One electron on the bare nuclei of C₅H₈O₂ (SMILES O=COC1CCC1)

The 15 nuclei of C₅H₈O₂ are fixed by this idealized Z-matrix, in bohr and degrees:
O1
C2 O1 2.3
O3 C2 2.55 O1 127
C4 O3 2.75 C2 115 O1 0
C5 C4 2.95 O3 115 C2 −175
C6 C5 2.9 C4 88 O3 140
C7 C6 2.9 C5 87 C4 −25
H8 C2 2.1 O1 124 O3 180
H9 C4 2.1 O3 111 C2 55
H10 C5 2.05 C4 114 O3 25
H11 C5 2.05 C4 116 O3 −100
H12 C6 2.05 C5 116 C4 −140
H13 C6 2.05 C5 114 C4 90
H14 C7 2.05 C4 116 O3 100
H15 C7 2.05 C4 114 O3 −25
One nonrelativistic electron in ℝ³ has H = −½Δ − Σ Zᵢ/rᵢ in atomic units. We enclose the deepest levels of this ion, C₅H₈O₂⁵³⁺.

Bounds are rounded outwards (lower ones down, upper ones up). Percentages come from the printed numbers.

Near a nucleus Z, the other 14 attract by Φ + U₁ + U₂ + …, where the multipole Uₗ has the angular mean square (Mₗrˡ)²/(2l+1), so M₁ is the field. Its 1s level should be near e = −Z²/2 − Φ. Distances are shown rounded, but all sums use them unrounded.
O1: Φ = 6/2.3 + 8/4.34 + 6/5.14 + 6/8.07 + 6/8.57 + 6/6.08 + 1/3.89 + 1/5.02 + 1/8.93 + 1/9.25 + 1/10.2 + 1/9.22 + 1/5.79 + 1/6.61 ≈ 9.257, so e ≈ −41.257. The fields, 1.1 from C2, 0.42 from O3, 0.23 from C4, 0.16 from C7 and 10 more, combine to M₁ = 1.99; M₂ = 0.562 and M₃ = 0.220.
C2: Φ = 8/2.3 + 8/2.55 + 6/4.47 + 6/7.11 + 6/8.24 + 6/5.96 + 1/2.1 + 1/4.997 + 1/7.55 + 1/8.31 + 1/9.74 + 1/9.28 + 1/6.42 + 1/6.13 ≈ 11.995, so e ≈ −29.995. The fields, 1.5 from O1, 1.2 from O3, 0.30 from C4, 0.23 from H8 and 10 more, combine to M₁ = 1.69; M₂ = 0.815 and M₃ = 0.424.
O3: Φ = 8/4.34 + 6/2.55 + 6/2.75 + 6/4.81 + 6/6.46 + 6/4.79 + 1/3.79 + 1/4.01 + 1/5.07 + 1/6.03 + 1/7.90 + 1/7.73 + 1/6.005 + 1/5.04 ≈ 11.303, so e ≈ −43.303. The fields, 0.92 from C2, 0.79 from C4, 0.42 from O1, 0.26 from C7 and 10 more, combine to M₁ = 1.58; M₂ = 0.527 and M₃ = 0.224.
C4: Φ = 8/5.14 + 6/4.47 + 8/2.75 + 6/2.95 + 6/4.06 + 6/2.93 + 1/6.28 + 1/2.1 + 1/4.22 + 1/4.27 + 1/5.84 + 1/5.04 + 1/4.25 + 1/4.21 ≈ 13.314, so e ≈ −31.314. The fields, 1.1 from O3, 0.70 from C7, 0.69 from C5, 0.36 from C6 and 10 more, combine to M₁ = 0.925; M₂ = 0.436 and M₃ = 0.259.
C5: Φ = 8/8.07 + 6/7.11 + 8/4.81 + 6/2.95 + 6/2.9 + 6/3.99 + 1/8.60 + 1/4.24 + 2×1/2.05 + 1/4.22 + 1/4.18 + 1/5.82 + 1/4.97 ≈ 11.282, so e ≈ −29.282. The fields, 0.71 from C6, 0.69 from C4, 0.38 from C7, 0.35 from O3 and 10 more, combine to M₁ = 1.59; M₂ = 0.259 and M₃ = 0.203.
C6: Φ = 8/8.57 + 6/8.24 + 8/6.46 + 6/4.06 + 2×6/2.9 + 1/10.0 + 1/5.08 + 2×1/4.17 + 1/4.26 + 2×1/2.05 + 1/4.25 ≈ 10.736, so e ≈ −28.736. The fields, 0.71 from C5, 0.71 from C7, 0.36 from C4, 0.24 from H12 and 10 more, combine to M₁ = 1.65; M₂ = 0.280 and M₃ = 0.202.
C7: Φ = 8/6.08 + 6/5.96 + 8/4.79 + 6/2.93 + 6/3.99 + 6/2.9 + 1/7.76 + 1/4.28 + 1/4.97 + 1/5.82 + 1/4.17 + 1/4.18 + 2×1/2.05 ≈ 11.802, so e ≈ −29.802. The fields, 0.71 from C6, 0.70 from C4, 0.38 from C5, 0.35 from O3 and 10 more, combine to M₁ = 1.48; M₂ = 0.251 and M₃ = 0.201.

Cutting space into disjoint balls and their exterior, with Neumann conditions, lowers every level. For a nucleus alone in a ball of radius d, the slopes of hydrogen's regular s and p solutions at Zd give floors, in units of Z²: O (d = 0.7) has its first two levels above −0.503×64 and −0.181×64; C (d = 0.9) has its first two levels above −0.504×36 and −0.183×36; H (d = 0.6) has no level under −2.557. In O3's ball the others attract by at most Σ Z/(distance − 0.7) ≈ 8/3.64 + 6/1.85 + 6/2.05 + 6/4.11 + 6/5.76 + 6/4.09 + 1/3.09 + 1/3.31 + 1/4.37 + 1/5.33 + 1/7.20 + 1/7.03 + 1/5.30 + 1/4.34, which rounds up to 14.1. The exterior's potential is harmonic, so it is lowest on some ball's surface. For each ball, here are that attraction, the floors under its first two levels, and the floor under the potential on its surface.
ball | others | first | second | surface
O1 | 11.4 | −43.6 | −23.0 | −22.9
C2 | 17.2 | −35.4 | −23.8 | −23.9
O3 | 14.1 | −46.3 | −25.7 | −25.6
C4 | 18.4 | −36.6 | −25.0 | −25.1
C5 | 15.3 | −33.5 | −21.9 | −22.0
C6 | 14.5 | −32.7 | −21.1 | −21.2
C7 | 16.0 | −34.2 | −22.6 | −22.7
H9 (the worst H) | 15.6 | −18.2 | – | −17.3
So at most 7 levels lie under ρ = −25.7, set by O3's second level, and the ground energy is at least −46.3, against −1458 for the united atom.

With that count, Temple's lower bound lies about σ²/(−25.7 − e) under the energy of a trial function with variance σ². A plain 1s has σ² ≈ M₁²/Z² + 9M₂²/2Z⁴ + 45M₃²/Z⁶. The factor 1 + Σ Uₗ(1/(lZ²) + r/((l+1)Z)), over l ≤ L, cancels those multipoles and gains about 9M₁²/4Z⁴ + 15M₂²/2Z⁶ + 525M₃²/8Z⁸.
O1: σ² ≈ 1.99²/64 + 0.562²/910 + 0.220²/5825 ≈ 0.062, and with every remainder bounded it is at most 0.063, costing 0.063/15.6 = 0.0040. Polarizing gains 0.0022 + 9.0×10⁻⁶ + 1.9×10⁻⁷, and leaves σ² ≤ 0.00053, 5.0×10⁻⁵, 3.8×10⁻⁵ for L = 1, 2, 3.
C2: σ² ≈ 1.69²/36 + 0.815²/288 + 0.424²/1037 ≈ 0.082, and with every remainder bounded it is at most 0.083, costing 0.083/4.30 = 0.019. Polarizing gains 0.0050 + 0.00011 + 7.0×10⁻⁶, and leaves σ² ≤ 0.0029, 0.00053, 0.00028 for L = 1, 2, 3.
O3: σ² ≈ 1.58²/64 + 0.527²/910 + 0.224²/5825 ≈ 0.039, and with every remainder bounded it is at most 0.040, costing 0.040/17.6 = 0.0023. Polarizing gains 0.0014 + 7.9×10⁻⁶ + 2.0×10⁻⁷, and leaves σ² ≤ 0.00033, 2.6×10⁻⁵, 1.5×10⁻⁵ for L = 1, 2, 3.
C4: σ² ≈ 0.925²/36 + 0.436²/288 + 0.259²/1037 ≈ 0.024, and with every remainder bounded it is at most 0.025, costing 0.025/5.61 = 0.0045. Polarizing gains 0.0015 + 3.1×10⁻⁵ + 2.6×10⁻⁶, and leaves σ² ≤ 0.00073, 0.00011, 2.8×10⁻⁵ for L = 1, 2, 3.
C5: σ² ≈ 1.59²/36 + 0.259²/288 + 0.203²/1037 ≈ 0.070, and with every remainder bounded it is at most 0.072, costing 0.072/3.58 = 0.020. Polarizing gains 0.0044 + 1.1×10⁻⁵ + 1.6×10⁻⁶, and leaves σ² ≤ 0.00067, 0.00022, 0.00018 for L = 1, 2, 3.
C6: σ² ≈ 1.65²/36 + 0.280²/288 + 0.202²/1037 ≈ 0.076, and with every remainder bounded it is at most 0.077, costing 0.077/3.04 = 0.025. Polarizing gains 0.0047 + 1.3×10⁻⁵ + 1.6×10⁻⁶, and leaves σ² ≤ 0.00080, 0.00025, 0.00020 for L = 1, 2, 3.
C7: σ² ≈ 1.48²/36 + 0.251²/288 + 0.201²/1037 ≈ 0.061, and with every remainder bounded it is at most 0.062, costing 0.062/4.10 = 0.015. Polarizing gains 0.0038 + 1.0×10⁻⁵ + 1.6×10⁻⁶, and leaves σ² ≤ 0.00055, 0.00018, 0.00014 for L = 1, 2, 3.

Lehmann's method treats the 7 functions together: if (H−λ)(H−ρ) is negative on the span of m of them, m levels lie between λ and ρ. Terms between sites are bounded by Cauchy–Schwarz. This and Ritz's upper bounds take 1.2 s of interval arithmetic. The table has each level's enclosure without polarization, its widths before rounding as L grows, and the best enclosure.
level | near | L=0 | widths at L=1, 2, 3 | best | width/Φ
1 | O3 | [−43.3057, −43.3034] | 2×10⁻⁵, 1×10⁻⁶, 7×10⁻⁷ | [−43.3047914, −43.3047906] | 7×10⁻⁶%
2 | O1 | [−41.2607, −41.2566] | 3×10⁻⁵, 3×10⁻⁶, 2×10⁻⁶ | [−41.258864, −41.258861] | 3×10⁻⁵%
3 | C4 | [−31.3182, −31.3137] | 0.0001, 2×10⁻⁵, 5×10⁻⁶ | [−31.315261, −31.315255] | 5×10⁻⁵%
4 | C2 | [−30.015, −29.995] | 0.0007, 0.0001, 6×10⁻⁵ | [−30.00020, −30.00013] | 0.0006%
5 | C7 | [−29.818, −29.802] | 0.0001, 4×10⁻⁵, 3×10⁻⁵ | [−29.80590, −29.80587] | 0.0003%
6 | C5 | [−29.302, −29.281] | 0.0002, 6×10⁻⁵, 4×10⁻⁵ | [−29.28643, −29.28638] | 0.0004%
7 | C6 | [−28.762, −28.736] | 0.0003, 7×10⁻⁵, 6×10⁻⁵ | [−28.74093, −28.74086] | 0.0007%

The O levels spread over at least 2.04, from O3 up to O1. The C levels spread over at least 2.57, from C4 up to C6. To more digits C2's e is in [−29.9950481, −29.9950480], so level 4 lies between 0.00508 and 0.00516 below it. The balls' −46.3 was 6.9% too low.